Covering a molecule with small reduced density matrices: 9 electrons in 8 orbitals of the radical [N]=C=C=S with its C3–S bond stretched to 2.85 Å

The radical C₂NS (SMILES [N]=C=C=S, with its heavy atoms numbered from the left), with its C3–S bond stretched from 1.55 to 2.85 Å. It lies along z. Bond lengths in Å: N–C2 1.17; C2–C3 1.32. We keep 9 electrons in 8 localized ROHF/6-31G orbitals of the doublet, and freeze the other 26. Filled in the mean field: 1 = πx(N–C2), 2 = sp(C3), 3 = py(S), 4 = px(S). Half filled: 5 = px(N) − px(C3). Empty: 6 = pz(S), 7 = py(C3), 8 = πx*(N–C2–C3).

H = Σ h_pq E_pq + ½ Σ (pq|rs)(E_pq E_rs − δ_qr E_ps), where E_pq = a_p†a_q + b_p†b_q, and a and b annihilate up and down electrons. Our bounds are for this finite model, defined by these rounded integrals, with h_pq = h_qp, (pq|rs) = (qp|rs) = (rs|pq) and all others zero. Repulsion integrals under 4 were replaced by their mean field. All energies are in millihartree.
h11 = −2286, h22 = −2967, h33 = −2463, h44 = −2465, h55 = −2557, h66 = −2540, h77 = −2624, h88 = −1974, h14 = −3, h15 = 216, h18 = 88, h26 = 48, h37 = −11, h45 = 12, h48 = −7, h58 = 209
(11|11) = 504, (11|22) = 231, (11|33) = 112, (11|44) = 112, (11|55) = 319, (11|66) = 121, (11|77) = 285, (11|88) = 483, (22|22) = 629, (22|33) = 212, (22|44) = 212, (22|55) = 471, (22|66) = 254, (22|77) = 535, (22|88) = 303, (33|33) = 466, (33|44) = 415, (33|55) = 163, (33|66) = 416, (33|77) = 176, (33|88) = 126, (44|44) = 468, (44|55) = 164, (44|66) = 417, (44|77) = 175, (44|88) = 126, (55|55) = 481, (55|66) = 189, (55|77) = 474, (55|88) = 371, (66|66) = 469, (66|77) = 206, (66|88) = 140, (77|77) = 585, (77|88) = 351, (88|88) = 509
(15|15) = 64, (18|18) = 124, (25|25) = 67, (26|26) = 26, (27|27) = 85, (28|28) = 21, (34|34) = 26, (36|36) = 26, (46|46) = 26, (57|57) = 24, (58|58) = 86, (67|67) = 4, (78|78) = 7
(11|15) = 60, (11|18) = 10, (11|26) = −23, (11|37) = 9, (11|45) = −8, (11|58) = 85, (22|15) = −80, (22|18) = −16, (22|26) = −80, (22|37) = 18, (22|45) = −15, (22|48) = 8, (22|58) = −126, (33|15) = −18, (33|18) = −6, (33|26) = 36, (33|37) = −20, (33|45) = 13, (33|48) = −4, (33|58) = −26, (44|15) = −18, (44|18) = −6, (44|26) = 36, (44|37) = −17, (44|45) = 16, (44|48) = −5, (44|58) = −26, (55|15) = −57, (55|18) = −5, (55|26) = −62, (55|37) = 16, (55|45) = −15, (55|48) = 6, (55|58) = −80, (66|15) = −23, (66|18) = −7, (66|26) = 37, (66|37) = −15, (66|45) = 12, (66|58) = −35, (77|15) = −76, (77|18) = −31, (77|26) = −73, (77|37) = 21, (77|45) = −15, (77|48) = 7, (77|58) = −99, (88|15) = 18, (88|18) = −33, (88|26) = −35, (88|37) = 12, (88|45) = −10, (88|58) = 49
(12|25) = −13, (12|28) = 6, (15|18) = 59, (15|26) = 13, (15|58) = 60, (17|57) = −5, (18|58) = 23, (23|27) = 6, (23|36) = 4, (24|25) = −5, (24|46) = 4, (25|28) = −36, (25|56) = −13, (25|68) = 8, (26|37) = −6, (26|45) = 5, (26|58) = 21, (27|67) = −17, (28|56) = 7, (28|68) = −5, (37|58) = −4, (57|78) = −11

We want to raise a lower bound on the energy E of the lowest doublet by treating small clusters of orbitals exactly. Which clusters should they be, and how much does it matter that they agree where they overlap? The variational 2-RDM (two-electron reduced density matrix) lower bound, or bootstrap, is a semidefinite program. Its unknowns are the one- and two-body moments (expectation values), and it minimizes ⟨H⟩ under conditions that the true state meets. The moments that it finds, the minimizer, need not be those of any state. They can be taken real, and averaged over spin rotations and the changes of orbitals' signs that leave H unchanged. For an open shell, averaging over rotations makes the program smaller but the bound weaker. We start with the sum rules ⟨N⟩ = 9, ⟨E_pq N⟩ = 9⟨E_pq⟩ and ⟨S²⟩ = ¾, and with ⟨O†O⟩ ≥ 0 for every O that removes two electrons (the P condition), adds two (Q) or moves one (G). At each step we try several further conditions, and keep the cheapest that gains at least three quarters as much as the best.

For orbital 1, say, α1 = a1†a1, β1 = b1†b1, α1′ = 1 − α1, n1 = E11, m1 = 2 − n1, q1 = n1 − 1, S1 is its spin, and z1, s1 and d1 project on zero, single and double occupation. A configuration lists the number of electrons in each orbital. The upper bound comes from a trial state, here the lowest doublet eigenvector, at −13726.579. Its main configurations, with their weights rounded down, are 22211100 90.5%, 12211101 2.5%, 20211120 1.7%, 02211102 1.4%, 22220100 1.1%, 12212100 0.66%. Numbers are computed in floating point unless they are called proved. Proved bounds are rounded outwards. Unproved energies and gains can be off by 1 in their last digit, as we round them so that they add up. Working uses the printed numbers, an expectation value given without working uses the unrounded moments, and a 0 may be a small number rounded.

Step 1. P, Q and G give −13749.887, which leaves a gap of 23.308. We show a few of the moments, rounded, in units of 10⁻³. We mostly pick ones that differ a lot from the trial state's, or that a test below depends on.
moment | meaning | trial state | minimizer
d8 | πx*(N–C2–C3) doubly occupied | 16 | 32
m3 | holes in py(S) | 4 | 153
q4 | excess electrons in px(S) | 14 | 140
s4 | px(S) singly occupied | 985 | 858
S5·S8 | spin correlation of orbital 5 and πx*(N–C2–C3) | −15 | −29
E62 | an electron from sp(C3) to pz(S) | −26 | 80
E72² | a pair from sp(C3) to py(C3) | −272 | −372
Against the trial state, the minimizer changes the terms of H that move no electrons by +38.15. Among the others, it saves most on moving an electron from sp(C3) to pz(S) (−10.06), then a pair from sp(C3) to py(C3) (−8.43), then an electron from orbital 5 to πx*(N–C2–C3) (−8.16).

Erdahl's T1 condition is ⟨O†O + OO†⟩ ≥ 0 for any sum O of products of three annihilators. The three-body terms cancel. T2 is like T1, but for products of a creator followed by two annihilators. The negative eigenvalues of the whole T1 matrix, over spin orbitals, add up to −1423 in those units, with most weight on products of the orbitals 257 (8%), 237 (8%), 158 (7%) and 168 (4%). Those of T2 add up to −6432, led by 2†26 (3%), 2†25 (2%), 5†27 (2%) and 7†37 (2%).

To find the numbered tests, we scan thousands of simple inequalities at the minimizer, and pick a few that it breaks, favouring short ones with a large estimated gain.

(1) The spin of orbital 5 can couple to πx*(N–C2–C3) only while that holds one electron, and S5·S8 is −¾ in a singlet and ¼ in a triplet. So S5·S8 ≥ −¾ s8.
⟨¾ s8 + S5·S8⟩ = ¾(15) + (−29) = −17.75, which is impossible. The trial state gives 10.6.

(2) W = 3 S5·S8 + S4·S8 vanishes unless πx*(N–C2–C3) has an unpaired electron. If only orbital 5 has one too, W ≥ −9/4, and if only 4 has, W ≥ −¾. If both have, W is 1 in the quartet and −1 ± ½√7 in the doublets. So, rounding down, W ≥ −(19/8) s8.
⟨(19/8) s8 + 3 S5·S8 + S4·S8⟩ = (19/8)(15) + 3(−29) + (−11) ≈ −62, which is impossible. The trial state gives 24.4.

We can ask that a few orbitals have a positive reduced density matrix, with only the electron numbers and spins that the other orbitals can complete. Its higher moments are new unknowns, shared with any other condition on those orbitals.
A condition's cost is its number of Lagrange multipliers: one for an equation or inequality, and r(r + 1)/2 for each spin block with r rows, which makes 6304 for P, Q and G. Its least eigenvalue is that of its matrix at the current minimizer, in the moments' units, with a row for each distinct product of operators. Its gain is the rise in the bound when we add it and solve again. A density matrix has a row for each allowed state. Higher moments are chosen to make the least eigenvalue as large as possible, even where kept conditions share them.
We rank the small sets of orbitals by an estimate of their gain, and try the leading ones and a few others.
condition | cost | least eigenvalue | gain
density matrix of {5,8} | 15 | −3.4 | 1.400
density matrix of {1,5,8} | 105 | −1.3 | 5.235
density matrix of {2,5,8} | 105 | −1.6 | 3.471
density matrix of {2,6,7} | 105 | −1.6 | 2.582
density matrix of {4,5,8} | 105 | −1.2 | 2.065
density matrix of {5,6,8} | 105 | −0.98 | 1.586
We keep the density matrix of {1,5,8}, and the gap falls to 18.073.

T2′ extends T2 by letting each of its two squares add its own single annihilators, on any of the same orbitals, to O. Braces limit O to some orbitals. Doublet or quartet limits O to that spin. Occupation probabilities are only the diagonal of a density matrix: each pattern of up and down electrons on the orbitals gets a nonnegative probability. Three-positivity is ⟨O†O⟩ ≥ 0 for every O with terms of degree one and three, with the three-body moments as new unknowns.
How much of that density matrix was needed? Each of these follows from it, and is tried in its place.
condition | cost | least eigenvalue | gain | part of its gain
occupation probabilities of {1,5,8} | 36 | −1.0 | 2.950 | 56%
T1 on {1,5,8} | 37 | −17 | 3.471 | 66%
quartet T2 on {1,5,8} | 45 | −20 | 4.190 | 80%
density matrices of {1,5}, {1,8} and {5,8} | 45 | −3.4 | 1.953 | 37%
T2′ on {1,5,8} | 606 | −20 | 4.595 | 88%
T1 on {1,5,8} plus T2′ on {1,5,8} | 643 | – | 4.954 | 95%
three-positivity on {1,5,8} | 1094 | −19 | 5.233 | over 99%

Step 2.
moment | meaning | trial state | minimizer
m3 | holes in py(S) | 4 | 139
s4 | px(S) singly occupied | 985 | 868
z2 | sp(C3) empty | 21 | 48
m3n7 | holes in py(S) times electrons in py(C3) | 4 | 139
E62 | an electron from sp(C3) to pz(S) | −26 | 75

(3) X = m2 + m3 − n7, or 4 less the electrons in sp(C3), py(S) and py(C3), takes integer values, so X² ≥ X.
⟨X⟩ = ⟨m2 + m3 − n7⟩ = 107 + 139 − 124 = 122
⟨X²⟩ = ⟨m2 + m3 + n7 + 2 z2 + 2 z3 + 2 d7 + 2 m2m3 − 2 m2n7 − 2 m3n7⟩ = 107 + 139 + 124 + 2(48) + 2(0) + 2(42) + 2(91) − 2(186) − 2(139) = 82
⟨½X(X − 1)⟩ = ½(82) − ½(122) = −20, which is impossible. The trial state gives 3.3.

(4) An odd number of electrons in pz(S) leaves a net spin. With Y = q6 and T = 2 S2 + S6, Y + 2Tz is odd, so its square is at least 1, and averaging over rotations gives 3Y² + 4T² ≥ 3.
⟨Y²⟩ = ⟨1 − s6⟩ = 1000 − 970 = 30
⟨T²⟩ = ⟨3 s2 + ¾ s6 + 4 S2·S6⟩ = 3(11) + ¾(970) + 4(−31) = 636.5
⟨3Y² + 4T² − 3⟩ = 3(30) + 4(636.5) − 3000 = −364, which is impossible. The trial state gives 65.

An independent density matrix keeps its higher moments to itself, which matters only if it has two or more orbitals in common with another.
condition | cost | least eigenvalue | gain if independent | gain
density matrix of {2,6} | 15 | −4.1 | – | 0.626
density matrix of {2,3,7} | 105 | −2.0 | – | 1.191
density matrix of {2,5,6} | 105 | −2.2 | – | 2.190
density matrix of {2,5,7} | 105 | −0.91 | – | 0.772
density matrix of {2,5,8} | 105 | −1.6 | 1.199 | 2.076
density matrix of {2,6,7} | 105 | −1.4 | – | 2.300
We keep the density matrix of {2,6,7}, and the gap falls to 15.773.

Step 3.
moment | meaning | trial state | minimizer
d7 | py(C3) doubly occupied | 21 | 37
m3 | holes in py(S) | 4 | 130
q4 | excess electrons in px(S) | 14 | 121
S3·S7 | spin correlation of py(S) and py(C3) | −3 | −46
E72² | a pair from sp(C3) to py(C3) | −272 | −359

The negative eigenvalues of T1 add up to −1000, led by 257 (8%), 237 (8%), 158 (5%) and 267 (4%). Those of T2 add up to −5040, led by 5†27 (3%), 2†25 (3%), 2†26 (3%) and 7†37 (2%).

(5) An odd number of electrons in py(S) leaves a net spin. With Y = m3 − 1 and T = S3 + 2 S7, Y + 2Tz is odd, so 3Y² + 4T² ≥ 3.
⟨Y²⟩ = ⟨1 − m3 + 2 z3⟩ = 1000 − 130 + 2(0) = 870
⟨T²⟩ = ⟨¾ s3 + 3 s7 + 4 S3·S7⟩ = ¾(130) + 3(33) + 4(−46) = 12.5
⟨3Y² + 4T² − 3⟩ = 3(870) + 4(12.5) − 3000 = −340, which is impossible. The trial state gives 3.3.

condition | cost | least eigenvalue | gain if independent | gain
density matrix of {3,7} | 15 | −3.6 | – | 0.378
density matrix of {2,5,6} | 105 | −1.9 | 1.002 | 1.026
density matrix of {2,5,8} | 105 | −1.2 | 0.713 | 1.517
density matrix of {3,5,7} | 105 | −1.2 | – | 0.646
density matrix of {3,6,7} | 105 | −1.3 | 0.548 | 0.565
We keep the density matrix of {2,5,8}, and the gap falls to 14.256.

Step 4.
moment | meaning | trial state | minimizer
d7 | py(C3) doubly occupied | 21 | 35
m3 | holes in py(S) | 4 | 132
S3·S7 | spin correlation of py(S) and py(C3) | −3 | −45
S5·S6 | spin correlation of orbital 5 and pz(S) | −439 | −279
E72² | a pair from sp(C3) to py(C3) | −272 | −347
Against the trial state, the minimizer changes the terms of H that move no electrons by +17.90. Among the others, it saves most on moving a pair from sp(C3) to py(C3) (−6.30), then an electron from sp(C3) to pz(S) (−4.23), then a pair from πx(N–C2) to πx*(N–C2–C3) (−3.51).

(6) W = 2 S3·S7 − S5·S7 vanishes unless py(C3) has an unpaired electron. If only orbital 3 has one too, W ≥ −3/2, and if only 5 has, W ≥ −¼. If both have, W is ¼ in the quartet and −¼ ± ½√7 in the doublets. So, rounding down, W ≥ −(13/8) s7.
⟨(13/8) s7 + 2 S3·S7 − S5·S7⟩ = (13/8)(32) + 2(−45) − 11 = −49, which is impossible. The trial state gives 0.7.

condition | cost | least eigenvalue | gain if independent | gain
density matrix of {1,3,7} | 105 | −0.93 | – | 0.449
density matrix of {2,3,7} | 105 | −1.1 | 0.832 | 0.904
density matrix of {2,5,6} | 105 | −1.5 | 0.718 | 0.852
density matrix of {3,5,7} | 105 | −1.1 | – | 0.657
density matrix of {3,6,7} | 105 | −1.3 | 0.552 | 0.562
density matrix of {3,7,8} | 105 | −0.90 | – | 0.408
We keep the density matrix of {2,3,7}, and the gap falls to 13.352.

Step 5.
moment | meaning | trial state | minimizer
m3 | holes in py(S) | 4 | 82
m2n7 | holes in sp(C3) times electrons in py(C3) | 81 | 147
S5·S6 | spin correlation of orbital 5 and pz(S) | −439 | −283
S5·S7 | spin correlation of orbital 5 and py(C3) | 0 | 17
E72² | a pair from sp(C3) to py(C3) | −272 | −339

The negative eigenvalues of T1 add up to −795, led by 257 (8%), 456 (8%), 168 (6%) and 158 (5%). Those of T2 add up to −4056, led by 2†25 (3%), 2†26 (3%), 5†27 (2%) and 6†45 (2%).

(7) This tests the spins and occupations of sp(C3), orbital 5 and py(C3) with the T1 operators u = a2a5b7 and v = a2b5a7, writing (u,v) for ⟨u†v + vu†⟩.
(u,u) = ⟨α2α5β7 + α2′α5′β7′⟩ = ⟨¼ m2 + ¼ n7 − ¼ m2q5 − ¼ m2n7 + ¼ q5n7 + ⅓ S2·S5 − ⅓ S2·S7 − ⅓ S5·S7⟩ = ¼(84) + ¼(104) − ¼(6) − ¼(147) + ¼(−15) + ⅓(2) − ⅓(2) − ⅓(17) ≈ −0.7, which is already impossible
(v,v) = ⟨α2β5α7 + α2′β5′α7′⟩ = ⟨¼ m2 + ¼ n7 − ¼ m2q5 − ¼ m2n7 + ¼ q5n7 − ⅓ S2·S5 + ⅓ S2·S7 − ⅓ S5·S7⟩ = ¼(84) + ¼(104) − ¼(6) − ¼(147) + ¼(−15) − ⅓(2) + ⅓(2) − ⅓(17) ≈ −0.7, which is already impossible
(u,v) = ⟨−a5†b7†b5a7⟩ = ⟨⅔ S5·S7⟩ = ⅔(17) ≈ 11.3
For O = u − v, (O,O) = −0.7 + (−0.7) − 2(11.3) = −24, which is impossible. The trial state gives 2.6.

condition | cost | least eigenvalue | gain if independent | gain
density matrix of {1,4,5} | 105 | −0.39 | 0.078 | 0.128
density matrix of {2,5,6} | 105 | −1.5 | 0.755 | 0.863
density matrix of {2,5,7} | 105 | −0.91 | 0.185 | 0.214
density matrix of {3,5,7} | 105 | −1.0 | 0.210 | 0.212
density matrix of {4,5,6} | 105 | −4.7 | – | 0.365
density matrix of {5,7,8} | 105 | −1.1 | 0.279 | 0.307
We keep the density matrix of {2,5,6}, and the gap falls to 12.489.

These five additions cost 525. Leaving out each addition in turn would lose 3.184, 0.789, 1.347, 0.915 and 0.863. For comparison, P, Q and G would leave 8.478 with all of T1 at a cost of 15792, or 1.341 with all of T2′ at a cost of 164856.

For the member of the multiplet with Sz = S, which S₊ annihilates, instead of the average over rotations, P, Q and G alone would cost 18200 and leave an energy gap of 17.862.

For the conditions that we kept, the Lagrange multipliers write H as a constant plus terms with nonnegative expectation values (a sum-of-squares certificate, too long to print). Rounding them and the trial state, checking in exact arithmetic and rounding the result outwards proves −13739.069 ≤ E ≤ −13726.579.
Evaluating the certificate in the trial state shows where the remaining gap is, rounded so as to add up: 0.884 in P, 1.888 in Q, 8.261 in G, 0.251 in the density matrix of {1,5,8}, 0.278 in the density matrix of {2,6,7}, 0.500 in the density matrix of {2,5,8}, 0.130 in the density matrix of {2,3,7} and 0.297 in the density matrix of {2,5,6}.